Choosing moments to bound the energy of a seven-site cluster with 13 bonds in the Hubbard model

The seven sites have one orbital each, and the 13 bonds are 1–2–3–4–5, 6–7, 1–4, 1–5, 2–4, 3–5, 3–6, 3–7, 4–6 and 4–7. The Hamiltonian is H = −Σ tᵢⱼhᵢⱼ + U Σ nᵢ↑nᵢ↓, where hᵢⱼ = Σσ (c†ᵢσ cⱼσ + h.c.) hops along a bond. The hopping tᵢⱼ is 0.5 on 2–4 and 4–5, and 1 on the other bonds, with U = 4.

E₀ is the lowest energy of this finite lattice model with eight electrons. Which of 11 families of constraints raise a lower bound on it most cheaply?

Bounds are rounded outwards (lower ones down, upper ones up), and in the table of candidates, shares between 1.5% and 2% are rounded down. Unless stated otherwise, gaps and percentages come from the printed numbers.

The one-electron levels are −3.655, −1.265, 0, 0.273, 1, 1.428 and 2.219, so eight free electrons close a shell below a gap of 0.727, at a total of −9.29. With the interaction, the best determinant found, which breaks spin symmetry with |n↑ − n↓| up to 0.78, gives E₀ ≤ −0.9805, and a Lanczos vector of spin 0 over 1225 determinants gives E₀ ≤ −1.5954. Their difference, 0.6149, serves as the correlation energy.

A ground state makes the matrix ⟨A†B⟩ positive semidefinite for A, B in any list of operators, and has ⟨A†(Σnᵢ − 8)⟩ = 0, so the least ⟨H⟩ under these conditions is a lower bound. The first list has 1, cᵢσ, nᵢ, nᵢ↑nᵢ↓, cᵢ↑cᵢ↓, the spins Sᵢ and their adjoints. Averaging over spin rotations and the four permutations of the sites that preserve H leaves 92 unknown moments, and the bound is −4.7617. No state has the optimal moments found. They make site 4 empty, single and double with probabilities p₀ = 0.000, p₁ = 1.000 and p₂ = 0.000, for which Cauchy–Schwarz limits √(⟨h₁₄⟩² + ⟨h₂₄⟩² + ⟨h₃₄⟩² + ⟨h₄₅⟩² + ⟨h₄₆⟩² + ⟨h₄₇⟩²) to √(8p₁)(√p₀ + √p₂) = 0.00, yet they have √(1.378² + 0.160² + 0.092² + 0.160² + 0.794² + 0.794²) = 1.79.

At site 1 the equations of motion are
  [c₁↑, H] = −c₂↑ − c₄↑ − c₅↑ + 4n₁↓c₁↑,
  [n₁↓c₁↑, H] = 4n₁↓c₁↑ − (n₁↓c₂↑ − S⁻₁c₂↓ + c†₂↓c₁↑c₁↓) − (n₁↓c₄↑ − S⁻₁c₄↓ + c†₄↓c₁↑c₁↓) − (n₁↓c₅↑ − S⁻₁c₅↓ + c†₅↓c₁↑c₁↓).
They suggest some of these 11 candidates, each taken together with adjoints, spin-rotated images and i ↔ j:
- Hubbard operators: nᵢ↓cᵢ↑ on the 7 sites
- bond hops: c†ᵢσ cⱼσ′ on the 13 bonds
- bond pairs: cᵢσ cⱼσ′ on the 13 bonds
- spin-dressed electrons: Sᶻᵢcⱼ↑ + S⁻ᵢcⱼ↓ on the 13 bonds
- pair-dressed holes: c†ⱼ↓cᵢ↑cᵢ↓ on the 13 bonds
- spin-dressed Hubbard operators: Sᶻᵢ(nⱼ↓ − ½)cⱼ↑ + S⁻ᵢ(nⱼ↑ − ½)cⱼ↓ on the 13 bonds
- distant spin dressings: Sᶻᵢcₖ↑ + S⁻ᵢcₖ↓ on the 8 pairs i, k two bonds apart
- distant pairs: cᵢσ cₖσ′ on the 8 pairs i, k two bonds apart
- two-site density matrices: ρ ⪰ 0 on the 13 bonds
- three-site density matrices: ρ ⪰ 0 on the 24 connected triples
- stationarity conditions: ⟨[H, A†B]⟩ = 0, true of any eigenstate, for A and B of the form cᵢ↑ or nᵢ↓cᵢ↑

Each round tries every candidate left. The table gives the share of the remaining gap that it closes, and in brackets the moments that it adds. Of those that close at least 2% and a third of the round's largest share, the best per added moment is kept. A row ends when its family is kept. We stop after six rounds. Figures for sets whose bounds aren't printed use unrounded values.

candidate | round 1 | round 2 | round 3 | round 4 | round 5 | round 6
Hubbard operators | 63% (34)
bond hops | 58% (186) | 19% (171) | 7% (171) | 11% (150) | 2% (103) | 3% (103)
bond pairs | 29% (114) | 0% (99) | 0% (99) | 0.3% (99) | 0% (78) | 0% (78)
spin-dressed electrons | 0% (196) | 70% (205) | 61% (205) | 70% (272)
pair-dressed holes | 30% (172) | 6% (213) | 7% (213) | 6% (287) | 20% (322) | 19% (456)
spin-dressed Hubbard operators | 0% (222) | 23% (205) | 13% (205) | 15% (322) | 42% (390)
distant spin dressings | 0% (72) | 29% (86) | 28% (86)
distant pairs | 3% (43) | 0% (36) | 4% (36) | 0% (30) | 0% (30) | 0% (30)
two-site density matrices | 31% (23) | 25% (0)
three-site density matrices | 54% (788) | 53% (754) | 37% (754) | 29% (728) | 20% (589) | 28% (450)
stationarity conditions | 0% (42) | 1.8% (32) | 3% (32) | 3% (32) | 1% (32) | 1% (32)

round | added | moments | largest block | seconds for the kept set | E₀ ≥ | gap/correlation energy
1 | Hubbard operators | 126 | 10 | 0.05 | −2.7624 | 190%
2 | two-site density matrices | 126 | 10 | 0.1 | −2.4650 | 141%
3 | distant spin dressings | 212 | 17 | 0.2 | −2.2194 | 101%
4 | spin-dressed electrons | 484 | 32 | 0.4 | −1.7809 | 30%
5 | spin-dressed Hubbard operators | 874 | 47 | 0.7 | −1.7031 | 18%
6 | three-site density matrices | 1324 | 47 | 2.4 | −1.6729 | 13%

The spin-dressed electrons work together with the Hubbard operators: they raise the bound by under 0.001 in round 1, but by 0.818 in round 2. Once the Hubbard operators are in, the gain from bond hops falls from 1.849 to 0.222. Leaving one family out of the final set multiplies its gap by 7.7 (Hubbard operators), 1.00 (two-site density matrices), 1.65 (distant spin dressings), 4.5 (spin-dressed electrons), 1.91 (spin-dressed Hubbard operators) and 1.39 (three-site density matrices).

Here are some uncertified moments of the optima found, beside the symmetry-averaged trial state's. Spin correlations are left out where the energy needn't fix them yet.

moment | round 1 | round 2 | round 6 | trial state
⟨n₁⟩ | 1.211 | 1.210 | 1.171 | 1.182
⟨n₂⟩ | 1.135 | 1.122 | 1.116 | 1.099
⟨n₃⟩ | 1.165 | 1.210 | 1.189 | 1.218
⟨n₄⟩ | 1.107 | 1.085 | 1.065 | 1.044
⟨n₆⟩ | 1.124 | 1.126 | 1.172 | 1.179
⟨n₁↑n₁↓⟩ | 0.249 | 0.260 | 0.235 | 0.245
⟨n₂↑n₂↓⟩ | 0.163 | 0.155 | 0.159 | 0.143
⟨n₃↑n₃↓⟩ | 0.206 | 0.262 | 0.258 | 0.286
⟨n₄↑n₄↓⟩ | 0.136 | 0.128 | 0.162 | 0.157
⟨n₆↑n₆↓⟩ | 0.149 | 0.163 | 0.202 | 0.208
⟨h₁₂⟩ | 0.825 | 0.807 | 0.614 | 0.533
⟨h₁₄⟩ | 0.842 | 0.932 | 1.108 | 1.216
⟨h₂₃⟩ | 0.828 | 0.853 | 0.847 | 0.884
⟨h₂₄⟩ | 0.149 | 0.126 | 0.083 | 0.079
⟨h₃₄⟩ | 0.195 | 0.181 | 0.083 | 0.062
⟨S₁·S₂⟩ | – | – | −0.080 | −0.036
⟨S₁·S₄⟩ | – | – | −0.314 | −0.352
⟨S₂·S₃⟩ | – | – | −0.216 | −0.222
⟨S₂·S₄⟩ | – | – | 0.038 | 0.061

The mean occupations per one-electron orbital, each rounded on its own, are:

level | round 1 | round 2 | round 6 | trial state
−3.655 | 1.998 | 1.993 | 1.943 | 1.934
−1.265 | 1.964 | 1.935 | 1.885 | 1.879
0.000 | 1.218 | 1.194 | 1.072 | 1.000
0.273 | 1.418 | 1.491 | 1.603 | 1.727
1.000 | 0.762 | 0.820 | 0.991 | 1.000
1.428 | 0.508 | 0.455 | 0.303 | 0.256
2.219 | 0.132 | 0.112 | 0.203 | 0.204

With the multipliers checked in interval arithmetic, the families kept give −1.6729 ≤ E₀ ≤ −1.5954. For other values of U, here is the bracket with the first list and Hubbard operators, and the share of it that one more family closes.

U | −8 | −2 | 1 | 2 | 8 | 16
E₀ ≤ | −34.983 | −14.724 | −6.874 | −4.668 | 3.412 | 12.064
E₀ ≥ | −35.935 | −15.001 | −7.035 | −5.374 | 1.794 | 10.206
bond hops | 15% | 33% | 52% | 26% | 16% | 14%
bond pairs | 0% | 0% | 11% | 1% | 0% | 0%
spin-dressed electrons | 20% | 51% | 88% | 73% | 68% | 69%
pair-dressed holes | 30% | 30% | 26% | 10% | 4% | 2%
spin-dressed Hubbard operators | 14% | 20% | 34% | 20% | 31% | 44%
distant spin dressings | 4% | 16% | 30% | 26% | 20% | 14%
distant pairs | 0% | 0% | 0% | 0% | 0% | 0%
two-site density matrices | 20% | 15% | 17% | 19% | 35% | 52%
three-site density matrices | 62% | 60% | 60% | 51% | 59% | 67%
stationarity conditions | 1% | 1% | 3% | 3% | 1% | 0.4%